The muonic ion pμμ with rounded masses: a short moment bootstrap, with its complete proof

Particles 1, 2 and 3 move with masses 1, 1 and 9 and charges −1, −1 and 1, and their centre of mass is at rest. The distances of 1 and 2 from 3 are a and b, and from each other u. Throughout, ∇² stands for Σ∇ᵢ²/mᵢ and ∇f·∇g for Σ∇ᵢf·∇ᵢg/mᵢ, summed over the moving particles. E is the ground-state energy. In units with ħ = 1, in which the Coulomb energy of unit charges at unit distance is 1,
  H = −∇²/2 + V, with V = −1/a − 1/b + 1/u.
A large variational calculation gives a computed E, which guides the searches but is not used in the proofs. The task is to bound E from both sides without a basis set, by a proof that can be checked by hand.

Use Hylleraas's coordinates s = a + b, t = a − b and u. Let p = ab, and let c = (a² + b² − u²)/(2ab) be the cosine of the angle at 3. So V = 1/u − s/p, and the configurations are |t| ≤ u ≤ s. The lowest state is unique and has no nodes, so it is a function of s, t and u that is even in t. With Δ = ∇²,
  |∇s|² = 20/9 + 2c/9, |∇t|² = 20/9 − 2c/9, |∇u|² = 2, ∇s·∇t = 0, ∇s·∇u = s(1 − c)/u, ∇t·∇u = t(1 + c)/u, Δs = 20s/(9p), Δt = −20t/(9p), Δu = 4/u.

Let ψ be the lowest state, ⟨X⟩ the mean of X with weight |ψ|², and g = ∇ ln ψ. For any function f, ⟨f(H − E)⟩ = 0, which after integrating by parts reads
  ⟨f|g|²/2 + f(V − E) − Δf/4⟩ = 0.
For any vector field Y, integrating by parts gives
  ⟨Y·g + div Y/2⟩ = 0,
where div(h∇v) = ∇h·∇v + hΔv. Here Y and ∇f must stay bounded near the charges, have no jumps, and grow at most like a power, so that no boundary term is left. The bootstrap keeps a few of these identities, forgets that they come from a wave function, and allows any probability distribution of the configuration and of g that satisfies them. The bound is the lowest energy of any allowed distribution. An identity that this distribution already satisfies can't improve it alone. One that it violates may not either, if other distributions tie with it. To prove a bound, add the identities with multipliers, so that f and Y become sums, and κ multiplies the virial theorem, ⟨|g|²/2 − V′/2⟩ = 0, where V′ is the derivative of V with respect to a dilation, which multiplies each term by its degree in length. Completing the square in g gives
  ⟨f(V − E) − κV′/2 − Δf/4 + div Y/2 − |Y|²/(2(f + κ))⟩ ≤ 0, provided that f ≥ 0 and f + κ ≥ 0.
So if the function in these brackets is nowhere negative with E₀ in place of E, then (E − E₀)⟨f⟩ ≥ 0, and E ≥ E₀. “Proved” means that this was verified rigorously for all configurations by Bernstein subdivision. Proved bounds are rounded outwards. Limits are for ε → 0⁺, and a vanishing probability can still add to a mean that is large there. The distributions are rounded, so they meet even the kept identities only to within about 3% of their terms.

Each round scans a list of 11 simple identities for single additions, taking each f with its matching Y. It also looks for groups, by adding all the identities up to some degree and, if they gain, dropping the least useful in turn. It sets aside additions that gain too little, are numerically doubtful, or would make more than 7 identities in all. Of the rest it keeps the one with the largest estimate of ln(old gap/new gap)/(n + 1), even if another has a better bound. Here n is the number of identities added, and the gap is to the computed E. Any other additions shown are picked afterwards, and only if their bounds are worse and don't nearly tie. The tests on the distributions also come afterwards, and play no part in the choice.

Start with (1) and (2):
  (1) f = 1: ⟨|g|²⟩/2 + ⟨1/u⟩ − ⟨s/p⟩ − E = 0.
  (2) Y = ∇s: ⟨∇s·g⟩ + 10⟨s/p⟩/9 = 0.
With f = 1 and Y = 0.9∇s, E ≥ −0.99 is proved.
The allowed distribution with the lowest energy is about this one (computed), which no wave function has:
  probability 1 at s = 2/ε, t = 1/ε, u = 1/ε (both far away, in line on the same side of 3), with g = −0.9∇s
  probability 0.99ε at s = 5 + ε, t = 5, u = 5 (particle 2 at 3, in line on the same side of 3), with g = −0.9∇s

Round 1. Some of the candidate identities, tested on this distribution with E = −0.99:
  (3) f = u: ⟨u|g|²⟩/2 − ⟨1/u⟩ + 1 − ⟨su/p⟩ − E⟨u⟩ = 0.
    Here the left side tends to +∞.
  (4) Y = t∇t: ⟨t∇t·g⟩ + ⟨10 − c⟩/9 − 10⟨t²/p⟩/9 = 0.
    Here the left side is 0 + 1.0 − 12.5 ≈ −11.5.
  (5) f = s: ⟨s|g|²⟩/2 + ⟨s/u⟩ − 5⟨s/p⟩/9 − ⟨s²/p⟩ − E⟨s⟩ = 0.
    Here the left side tends to +∞.
  (6) Y = s∇s: ⟨s∇s·g⟩ + ⟨10 + c⟩/9 + 10⟨s²/p⟩/9 = 0.
    Here the left side tends to −∞.
  (7) The virial theorem, from ⟨[H, G]⟩ = 0 for the generator G of dilations: ⟨|g|²⟩/2 + ⟨1/u⟩/2 − ⟨s/p⟩/2 = 0.
    Here the left side is 0.990 + 0 − 0.990 ≈ 0.000.
  (8) Y = u∇s: ⟨u∇s·g⟩ + ⟨s(1 − c)/u⟩/2 + 10⟨su/p⟩/9 = 0.
    Here the left side tends to −∞.
Adding identities to those kept so far would give (computed):
  (5) and (6): no gain (meaning under about 1% of what is left to gain)
  (7): no gain
  (3), (4) and (8): E ≥ −0.54
Keep (3), (4) and (8). Leaving one of them out would give, for example (computed):
  (3) and (4) alone: no gain
With none left out, the optimum is near f = 1 + 0.236u and Y = (0.9 + 0.0985u)∇s − 0.125t∇t. To more digits, its bound is −0.536.
The search goes on, and adds identities in one more round. A short proof is then sought for each round in turn, from the last back, and this is the latest round that gives one. The best bound proved along the way, by Bernstein subdivision, is E ≥ −0.513, with f = 1 + 0.6777u and Y = (0.98 + 0.38u)∇s − 0.23t∇t + 0.033u∇u.

No short proof is found for E₀ = −0.54 or −0.56, so settle for E₀ = −0.6. Try larger and larger scales for the multipliers, rounding them to whole numbers one at a time and optimizing the rest again. The shortest proof found has f = 50 + 12u and Y = (45 + 5u)∇s − 6t∇t. Then
  Δf = 48/u
  div Y = 4(c − 10)/3 + 5s(1 − c)/u + 100s/p + 100su/(9p) + 40t²/(3p)
  |Y|² = 20(45 + 5u)²/9 + 2c(45 + 5u)²/9 + 80t² − 8t²c
  U = f(V − E₀) − Δf/4 + div Y/2 = 38/u + 2(53 + c)/3 + 2.5s(1 − c)/u − 58su/(9p) + 20t²/(3p) + 7.2u
No term of f is negative, so it remains to show that 2fU ≥ |Y|². Multiply by D = 45u(s² − t²), which is positive:
  2DU = 3420s² − 3420t² + 3240s²u − 450st² − 1870su² − 720t²u − 120u³ + 648s²u² − 648t²u²
  D|Y|² = 222750s²u − 182250t²u − 40500u³ + 49500s²u² − 40500t²u² − 9000u⁴ + 3240s²t²u + 2750s²u³ − 3960t⁴u − 1530t²u³ − 500u⁵
  N = D(2fU − |Y|²) = 171000s² − 171000t² − 19710s²u − 22500st² − 93500su² + 105210t²u + 34500u³ + 21780s²u² − 5400st²u − 22440su³ − 540t²u² + 7560u⁴ − 3240s²t²u + 5026s²u³ + 3960t⁴u − 6246t²u³ + 500u⁵
N/(Df²) is lowest near s = 3.1, t = 2.3, u = 3.1, so try simple squares, including some that are small there, along with factors that can't be negative in any configuration, and choose among them by linear programming:
  N = 20(3 − u)²(800 + 77u)(s² − t²) + 2200su²(s − u) + 2(13500 + 13t²u)(s² − t²) + 55u(13 + 4t²)(s² − u²) + 3486u(s² − t²)(u² − t²) + 5u(7043 + 1484u)(s − u)² + 30(769 + 180u)(s − u)(su − t²) + 500u(u² − t²)² + 3430s²u + 570st² + 820t²u² + 140u⁴
In the final forms, every term is a product of squares and of factors that are nonnegative in the allowed ranges, so N ≥ 0 everywhere, and E ≥ −0.6.

For an upper bound, try ψ = P exp(−S), with S = αs and P a polynomial. With the parameters optimized (computed), a constant polynomial gives −0.425.
For one more term in it, nine candidates are tried. The best, and a few of those that do clearly worse, would give:
  t²: −0.461
  u²: −0.446
  t⁴: −0.448
  su: −0.451
  t²u: −0.458
Keep t².
The other eight are tried for the next term, and are listed in the same way:
  u: −0.470
  s²: −0.461
  st²: −0.461
Keep u.

Take S = 2s/3 and P = 8 + t² + 2u. By the variational principle E ≤ ⟨WP² + |∇P|²/2⟩/⟨P²⟩, where ⟨X⟩ is now the mean of X with weight exp(−2S). Here
  W = V + ΔS/2 − |∇S|²/2 = 1/u − 4(10 + c)/81 − 7s/(27p)
  P² = 64 + 32u + 16t² + 4u² + 4t²u + t⁴
  |∇P|²/2 = 4 + 4t²(1 + c)/u + 4t²(10 − c)/9
The volume element is proportional to u(s² − t²), with t from 0 to u, u from 0 to s and s from 0 to ∞. Every integral is then a sum of ∫sˡtᵐuⁿ exp(−ks) = (l + m + n + 2)!/((m + 1)(m + n + 2)kˡ⁺ᵐ⁺ⁿ⁺³).
With the exact means, ⟨P²⟩ = 12401/32 and ⟨WP² + |∇P|²/2⟩ ≈ −182.0, which proves E ≤ −0.469.

Together, −0.6 ≤ E ≤ −0.469, a window of 0.131. The continuum starts at −0.45, so the state is bound.